Ground-state phase diagram of the 3-state Potts model on the sodalite net

The infinite sodalite net has sites (2,1,0), (1,2,0), (2,0,1), (0,2,1), (1,0,2), (0,1,2), repeated with periods (2,2,2), (2,−2,2) and (−2,2,2), with metric R² = x² + y² + z². Each site has one of 3 colours s, and H = Σ J δ(sᵢ, sⱼ), counting each pair once, with couplings labelled by symmetry class.

class | R² | example | pairs per site
1 | 2 | (2,1,0) to (1,2,0) | 2
3 | 6 | (1,2,0) to (2,0,1) | 4
4 | 8 | (2,1,0) to (0,1,2) | 2

Bound the ground-state energy per site, E₀, for all real J₁, J₃ and J₄.

With spatial averages P = ⟨δ(sᵢ, sⱼ)⟩, the energy per site is E = 2J₁P₁ + 4J₃P₃ + 2J₄P₄. An inequality that holds in every state of a small cluster can be averaged over all the cluster's symmetry images. That makes it a linear constraint on these moments in any configuration, periodic or not. Below, a, b, c, … are the values on a cluster's sites, in order, and brackets give the classes of their pairs.

On the triangle a (2,1,0), b (1,2,0), c (2,0,1) [ab, ac in class 1; bc in 3], weights −1, 1, 1 give ⟨Σ N²⟩ = 3 − 4P₁ + 2P₃ ≥ 1, or L₁ = 1 − 2P₁ + P₃ ≥ 0. Here N is the total weight of the sites of one colour, and 3 integers with a given sum have the least Σ N² when as equal as possible.
On the right triangle a (2,1,0), b (2,0,1), c (0,2,1) [ab in 1; ac in 3; bc in 4], weights −1, 1, 1 give ⟨Σ N²⟩ = 3 − 2P₁ − 2P₃ + 2P₄ ≥ 1, or L₂ = 1 − P₁ − P₃ + P₄ ≥ 0.
On the sites of L₂, weights 1, 1, −1 give ⟨Σ N²⟩ = 3 + 2P₁ − 2P₃ − 2P₄ ≥ 1, or L₃ = 1 + P₁ − P₃ − P₄ ≥ 0.
On a (2,1,0), b (1,2,0), c (2,0,1), d (0,2,1), e (1,0,2) [ab, ac, bd, ce in 1; ad, ae, bc, de in 3; be, cd in 4], unit weights give ⟨Σ N²⟩ = 5 + 8P₁ + 8P₃ + 4P₄ ≥ 4+4+1, or L₄ = −1 + 2P₁ + 2P₃ + P₄ ≥ 0.
On the sites of L₄, weights 1, −1, −1, 1, 1 give ⟨Σ N²⟩ = 5 − 8P₁ + 8P₃ − 4P₄ ≥ 1, or L₅ = 1 − 2P₁ + 2P₃ − P₄ ≥ 0.
On the regular hexagon a (2,1,0), b (1,2,0), c (2,0,1), d (0,2,1), e (1,0,2), f (0,1,2), with [ab] for δ(a, b), add these lines, whose means follow the arrows:
  2([ab] + [ac] + [bd] + [ce] + [df] + [ef]) → 12P₁
  [ad] + [ae] + [bc] + [bf] + [cf] + [de] → 6P₃
  2([af] + [be] + [cd]) → 6P₄
Over 3⁶ states the least sum is 4, so L₆ = −2 + 6P₁ + 3P₃ + 3P₄ ≥ 0.

These, with the obvious P₁ ≥ 0 and P₄ ≥ 0, enclose a polytope with 8 vertices. As E is linear, its least value at a vertex bounds E₀ from below.

vertex | k with Lₖ = 0 | P₁ | P₃ | P₄ | E
I | 1, 2, 3, 5 | 1 | 1 | 1 | 2J₁ + 4J₃ + 2J₄
II | 3, 4, 5 | 0 | 0 | 1 | 2J₄
III | 1, 2 | 2/3 | 1/3 | 0 | (4J₁ + 4J₃)/3
IV | 1, 4, 5 | 1/2 | 0 | 0 | J₁
V | 4, 6 | 1/6 | 1/3 | 0 | (J₁ + 4J₃)/3
VI | 2, 3 | 0 | 1 | 0 | 4J₃
VII | 6 | 0 | 2/3 | 0 | 8J₃/3
VIII | 4, 6 | 0 | 1/3 | 1/3 | (4J₃ + 2J₄)/3

Periodic structures realize these:
I: colour 1 everywhere.
II: colour 1 at (1,2,0), (1,0,2); colour 2 at (2,0,1), (0,2,1); otherwise colour 3, with periods (2,2,2), (2,−2,2), (−2,2,2) (6-site cell).
III: colour 1 at (0,2,1), (1,0,2), (3,0,2), (0,1,2), (0,3,2), (0,2,3); otherwise colour 2, with periods (4,0,0), (0,4,0), (0,0,4) (12-site cell).
IV: colour 1 at (1,2,0), (3,2,0), (0,2,1), (0,2,3); colour 2 at (1,0,2), (3,0,2), (0,1,2), (0,3,2); otherwise colour 3, with periods (4,0,0), (0,4,0), (0,0,4) (12-site cell).
V: colour 1 at (1,2,0), (3,2,0), (0,1,2), (0,3,2); colour 2 at (0,2,1), (1,0,2), (3,0,2), (2,0,3); otherwise colour 3, with periods (4,0,0), (0,4,0), (0,0,4) (12-site cell).
VI: colour 1 at (1,2,0), (3,2,0), (2,0,1), (0,1,2), (0,3,2), (2,0,3); otherwise colour 2, with periods (4,0,0), (0,4,0), (0,0,4) (12-site cell).
VII: colour 1 at (2,1,0), (0,3,2); colour 2 at (1,2,0), (3,2,0), (2,0,1), (0,1,2), (2,0,3); otherwise colour 3, with periods (4,0,0), (0,4,0), (0,0,4) (12-site cell).
VIII: colour 1 where 2x + z ≡ 0 mod 4; colour 2 for 2; otherwise colour 3 (12-site cell).

As all 8 are realized, the bound is always exact. A realized vertex is a ground state wherever no adjacent vertex (in brackets) is lower, for example:
II: J₁ + 2J₃ ≥ 0 (I), J₁ ≥ 2J₄ (IV), 2J₃ ≥ J₄ (VI), J₃ ≥ J₄ (VIII).
III: J₁ + 4J₃ + 3J₄ ≥ 0 (I), J₁ + 4J₃ ≤ 0 (IV), 2J₃ ≥ J₁ (VI).
IV: J₁ + 4J₃ + 2J₄ ≥ 0 (I), 2J₄ ≥ J₁ (II), J₁ + 4J₃ ≥ 0 (III), 2J₃ ≥ J₁ (V).
V: J₁ ≥ 2J₃ (IV), 4J₃ ≥ J₁ (VII), 2J₄ ≥ J₁ (VIII).
VI: J₁ + J₄ ≥ 0 (I), J₄ ≥ 2J₃ (II), J₁ ≥ 2J₃ (III), J₃ ≤ 0 (VII).
VII: J₁ ≥ 4J₃ (V), J₃ ≥ 0 (VI), J₄ ≥ 2J₃ (VIII).
VIII: J₄ ≥ J₃ (II), J₁ ≥ 2J₄ (V), 2J₃ ≥ J₄ (VII).

The last table starts from the box in which each moment has its own range, and admits the Lₖ by cluster size. It counts the region's vertices and those that a structure realizes. The searches whose results were kept took 0.09 s, with candidate clusters and inequalities already listed.

inequalities | vertices | realized | relative volume
none | 8 | 3 | 2.89
up to 3 sites | 7 | 5 | 1.37
up to 5 sites | 6 | 5 | 1.004
up to 6 sites | 8 | 8 | 1.000